Certifying the spin gap of divinyl ketone in the Pariser–Parr–Pople model

The molecule is C₅H₆O, with the SMILES C=CC(=O)C=C. Its six heavy atoms, numbered in that order, have one π orbital each, and the five bonds are 1–2–3–4, 5–6 and 3–5. The Hamiltonian is H = −t Σ hᵢⱼ + Σ εᵢnᵢ + U Σ nᵢ↑nᵢ↓ + Σ Vᵢⱼ(nᵢ − 1)(nⱼ − 1), where hᵢⱼ = Σσ (c†ᵢσ cⱼσ + h.c.) hops along a bond. Here t = 2.4 eV and U = 11.26 eV. The site energy εᵢ is −4 eV on oxygen 4, and 0 elsewhere. The geometry is idealized as flat, with bonds of 1.4 Å and 120° angles; 1–2–3–5 and 2–3–5–6 are trans. The last sum has each pair of atoms once. At r Å apart, Vᵢⱼ is Ohno's form U/√(1 + (Ur/14.4)²) rounded to 0.01 eV, which at the shortest distances gives 7.59 eV at 1.40 Å, 5.25 eV at 2.425 Å and 4.68 eV at 2.80 Å.

For six π electrons in this finite lattice model, E(S) is the lowest energy with total spin S. Which spin lies lowest, and by how much?

Bounds are rounded outwards (lower ones down, upper ones up, after a tiny safety margin that can shift even round values). Gaps and percentages come from the rounded numbers.

The Hückel levels are −5.7407, −3.0889, −2.4000, 0.4248, 2.4000 and 4.4048 eV, so six free electrons close a shell below a gap of 2.8248 eV. Atom by atom, the frontier orbitals are (0.50, 0.50, 0, 0, −0.50, −0.50) at −2.4000 eV and (0.55, −0.10, −0.54, 0.29, −0.10, 0.55) at 0.4248 eV.

S | multiplets | free electrons | E(S) ≤ (numerical eigenvector)
0 | 175 | −22.46 | −16.562
1 | 189 | −19.63 | −14.048
2 | 35 | −14.15 | −10.863
3 | 1 | −4.00 | −3.999

The trial states suggest Δ = E(1) − E(0) ≈ 2.514 eV, but a positive lower bound on Δ needs a lower bound on E(1) above −16.562 eV. We minimize ⟨H⟩ over moments for which ⟨A†B⟩ is a positive semidefinite matrix, and verify the dual solution in interval arithmetic. The sector enters as ⟨A†Z⟩ = 0 for Z = Σnᵢ − 6 and the total Sᶻ − S and S⁺, which annihilate a multiplet's top state. Moments are averaged over the symmetry (1↔6, 2↔5). Rung 0 draws A and B from 1, cᵢσ, nᵢ, nᵢ↑nᵢ↓, cᵢ↑cᵢ↓ and the spins Sᵢ, and each later rung adds a family, all together with adjoints, spin-rotated images and i ↔ j.

rung | added | moments | seconds | E(0) ≥ | E(1) ≥ | Δ ≥ | Δ ≤
0 | – | 69 and 123 | 0.2 | −20.631 | −18.095 | −1.533 | 6.583
1 | nᵢ↓cᵢ↑ on the 6 atoms | 94 and 173 | 0.2 | −18.137 | −16.075 | 0.487 | 4.089
2 | c†c and cc on all 15 pairs (the D, Q and G conditions) | 270 and 623 | 2.9 | −16.615 | −14.101 | 2.461 | 2.567
3 | Sᶻᵢcⱼ↑ + S⁻ᵢcⱼ↓ on the 5 bonds | 309 and 701 | 3.5 | −16.613 | −14.101 | 2.461 | 2.565
4 | nᵢcⱼ↑ on the 5 bonds | 373 and 834 | 4.0 | −16.597 | −14.095 | 2.467 | 2.549
5 | c†ⱼ↓cᵢ↑cᵢ↓ on the 5 bonds | 457 and 1002 | 5.0 | −16.586 | −14.090 | 2.472 | 2.538
6 | Sᶻᵢcₖ↑ + S⁻ᵢcₖ↓ on the 5 pairs i, k two bonds apart | 551 and 1219 | 7.2 | −16.582 | −14.087 | 2.475 | 2.534
7 | the spin-½ parts of c†cc, one factor per atom, on the 5 connected triples | 821 and 1846 | 24 | −16.569 | −14.068 | 2.494 | 2.521

Rung 1 is the first to prove Δ > 0, and the last bracket is 1.1% as wide as the expected gap. For the other spins, rung 0 without the condition on S⁺ gives E(S) ≥ −13.294 eV for all S ≥ 2. So the ground state is a singlet, and these bounds put every other spin at least 2.494 eV higher. Here the sectors are small enough for verified Cholesky factorizations of H − E. With the numerical eigenvectors they give −16.5627 ≤ E(0) ≤ −16.5626 eV and −14.0487 ≤ E(1) ≤ −14.0486 eV, so 2.5139 ≤ Δ ≤ 2.5141 eV. The differences of each rung's two lower bounds, 2.062, 2.514, 2.512, 2.502, 2.496, 2.495 and 2.501 eV from rung 1 on, are only estimates. At rung 7, a rotation-invariant mixture with only ⟨S²⟩ ≥ 2 has 821 moments and gives E(1) ≥ −14.840 eV, a loss of 0.772 eV. Keeping Sᶻ = 1 but dropping the condition on S⁺ gives −14.069 eV, a loss of 0.001 eV.

Some uncertified moments at rung 7, beside the symmetry-averaged trial states', are:

moment | S = 0, optimum | S = 0, trial | S = 1, optimum | S = 1, trial
⟨Sᶻ₁⟩ | 0.000 | 0.000 | 0.233 | 0.233
⟨Sᶻ₂⟩ | 0.000 | 0.000 | 0.069 | 0.067
⟨Sᶻ₃⟩ | 0.000 | 0.000 | 0.071 | 0.073
⟨Sᶻ₄⟩ | 0.000 | 0.000 | 0.326 | 0.326
⟨h₁₂⟩ | 1.741 | 1.743 | 1.195 | 1.199
⟨h₂₃⟩ | 0.713 | 0.711 | 0.996 | 0.997
⟨h₃₄⟩ | 1.492 | 1.494 | 0.932 | 0.932
electrons per orbital at −3.0889 | 1.832 | 1.833 | 1.247 | 1.245
electrons per orbital at −2.4000 | 1.931 | 1.932 | 1.758 | 1.762
electrons per orbital at 0.4248 | 0.172 | 0.170 | 0.852 | 0.852
electrons per orbital at 2.4000 | 0.059 | 0.059 | 0.238 | 0.237